Grand potential of free fermions on a two-dimensional net with coordination 5 at T = 1/2

The infinite net has sites A, B, C and D in each cell (r₁,r₂). The bonds are A–A(0,1), A–B(−1,0), A–C, A–C(0,−1), B–B(0,1), B–D, B–D(0,−1), C–D, C–D(0,−1), C–D(0,1) and their translates, where a bare letter means cell 0. Spinless fermions hop with the one-particle matrix h, whose elements are −1 on every bond, with site energies −1 measured from the chemical potential. With Boltzmann's constant 1, bound W = −1/2 − T ln 2 − Ω, where Ω is the grand potential per site.

Bounds are rounded outwards (lower ones down, upper ones up), and the gaps between them come from the printed numbers.

Over h's eigenvalues ε, Ω = ⟨ε⟩/2 − T⟨ln 2cosh(ε/2T)⟩. So W is the mean of g(x) = (1/2) ln cosh(√x) over the spectrum of x = h². As a sum of T ln(1 + x/ν²) over Matsubara frequencies ν, g has derivatives of alternating sign. The largest absolute row sum of h is 6, so x ≤ 36.

Summing the squares in a row of hᵏ gives the diagonal of h²ᵏ.
At A and B, h²: 6×1² = 6; h⁴: 6² + 4×3² + 5×2² + 8×1² = 100; h⁶: 20² + 2×17² + 2×16² + 14² + 2×9² + 4×8² + 6×5² + 4² + 4×3² + 6×2² + 8×1² = 2338.
At C and D, h²: 6×1² = 6; h⁴: 6² + 4×3² + 5×2² + 8×1² = 100; h⁶: 2×18² + 2×17² + 2×15² + 2×11² + 2×9² + 2×8² + 6×5² + 2×4² + 7×2² + 8×1² = 2426.

For k = 0, 1, …, the moments mₖ = ⟨xᵏ⟩ begin 1, 6, 100, 2382, 65172, 1903416, 57737926, 1796090918. The means of (36 − x)xᵏ begin 30, 116, 1218, 20580, 442776, 10785050.

A Gauss, Radau or Lobatto rule replaces the spectrum by a few weighted nodes with the same moments up to order K, fixing none, one or both ends of x's range as nodes. The others are the roots of a polynomial that is orthogonal under the weight which vanishes at those ends. The rule integrates a Hermite interpolant of g, whose remainder has one sign, so rules with a node at 0 give lower bounds and the others upper bounds.
K = 1: Lobatto gives (5/6) g(0) + (1/6) g(36), so W ≥ 0.442.
   Gauss gives g(6), so W ≤ 0.882.
K = 2: Radau gives (16/25) g(0) + (9/25) g(50/3), so W ≥ 0.610.
   Radau gives (225/241) g(58/15) + (16/241) g(36) ≈ 0.6034 + 0.1762, so W ≤ 0.780.
K = 3: Lobatto gives (199/378) g(0) + (464/1071) g(21/2) + (37/918) g(36) ≈ 0 + 0.552 + 0.107, so W ≥ 0.659.
   Gauss, from the roots of 32x² − 891x + 2146, gives 0.8518 g(2.663) + 0.148186 g(25.1805) ≈ 0.4158 + 0.3204, so W ≤ 0.737.
K = 4: Radau, from the roots of 1073x² − 38208x + 210819, gives 0.4216 g(0) + 0.4850 g(6.826) + 0.09343 g(28.78) ≈ 0 + 0.467 + 0.218, so W ≥ 0.685.
   Radau, from the roots of 5771x² − 119028x + 225939, gives 0.79076 g(2.115) + 0.18325 g(18.51) + 0.025985 g(36) ≈ 0.322 + 0.331 + 0.069, so W ≤ 0.722.
K = 5: Lobatto, from the roots of 75313x² − 2191298x + 9647064, gives 0.3655 g(0) + 0.5059 g(5.407) + 0.1108 g(23.69) + 0.01777 g(36) ≈ 0 + 0.415 + 0.231 + 0.047, so W ≥ 0.693.
   Gauss, from the roots of 88871x³ − 3976416x² + 40065888x − 54444450, gives 0.70737 g(1.6055) + 0.22545 g(12.423) + 0.06718 g(30.72) ≈ 0.2300 + 0.3193 + 0.1629, so W ≤ 0.713.

Gaps are relative to the last row's midpoint, W ≈ 0.702, and some odd K are skipped.
K | W ≥ | W ≤ | gap/W
6 | 0.6983 | 0.7080 | 1.4%
7 | 0.7001 | 0.7052 | 0.73%
8 | 0.7011 | 0.7038 | 0.38%
10 | 0.70187 | 0.70264 | 0.11%
12 | 0.70207 | 0.70231 | 0.034%
14 | 0.702145 | 0.702215 | 0.010%
16 | 0.702167 | 0.702190 | 0.0033%
18 | 0.7021740 | 0.7021810 | 0.0010%
20 | 0.7021761 | 0.7021784 | 0.00033%
These rules and 20 exact moments took 0.2 s. The high-temperature series begins 3/2 − 25/6 + 397/15 − 92327/420 ≈ −196.0, with growing terms. At K = 8, knowing only x ≤ 72 gives W ≤ 0.7047, and having no ceiling W ≤ 0.7052, which multiply the gap by 1.3 and 1.5.

The derivatives of ½√x tanh(√x/2T) and of √x alternate too. At K = 20, the first gives the energy −1.429566 ≤ ⟨H − μN⟩ ≤ −1.429540 per site, hence for the entropy s = (⟨H − μN⟩ − Ω)/T, 0.238367 ≤ s ≤ 0.238424. The second gives −1.485 ≤ Ω ≤ −1.468 at T = 0.